Bound states of a waveguide dead end with one lead

· · · ↑
A B C D

The lettered columns are 3, 4, 5 and 5 wide, and the row is 5 high. The arrow continues its row or column to infinity. With hard walls, bound the eigenvalues λₙ of −∇² below the continuum.

Bounds are rounded outwards (lower ones down, upper ones up). Gaps and binding energies come from the printed numbers.

The lead is 5 wide, so the continuum's edge is π²/25 = 0.3947842. Cutting off the lead and separating these pieces, with Neumann conditions on all sides that aren't entirely wall, can only lower any level that lies below the edge:

piece | size | hard on | levels/π²
ABC | 12×5 | left, bottom, top | too high: (1/24)² + (1/5)² = 601/14400
D | 5×5 | right, bottom | (1/10)² + (1/10)² = 1/50; too high: (1/10)² + (3/10)² = 1/10

With one value below 1/25, at most one level lies there. Hard walls around ABCD give 314/7225, too high to show binding.

Cut each lead off. A hard wall at the cut raises the levels. A Robin wall with the coefficient κ = √(t − ε), where t is that lead's threshold, can only lower any level that lies below the energy ε. With ε at the edge, finite elements (Lehmann–Goerisch from below, Ritz from above) bracket the count:

lead kept, in widths | Robin levels ≥ | hard levels ≤ | count | time
0 | 0.3293, 0.4645 | 0.4290 | 0 to 1 | 0.2 s
1/2 | 0.3559, 0.4574 | 0.3898, 0.4790 | 1 | 0.2 s
3/2 | 0.3649, 0.4335 | 0.3705, 0.4609 | 1 | 0.3 s

Putting ε at the level gives the lower bound below, and trial tails that decay at the rate κ give the upper one. Binding is the edge minus the upper bound.

n | κ | lower | upper | binding/edge | gap/binding
1 | 0.1655 | 0.367376 | 0.367382 | 6.94% | 0.022%

So exactly one level lies below the edge. The maps give the trial probabilities in percent (uncertified).

n = 1, with 29% in the lead:
<1  3 22 46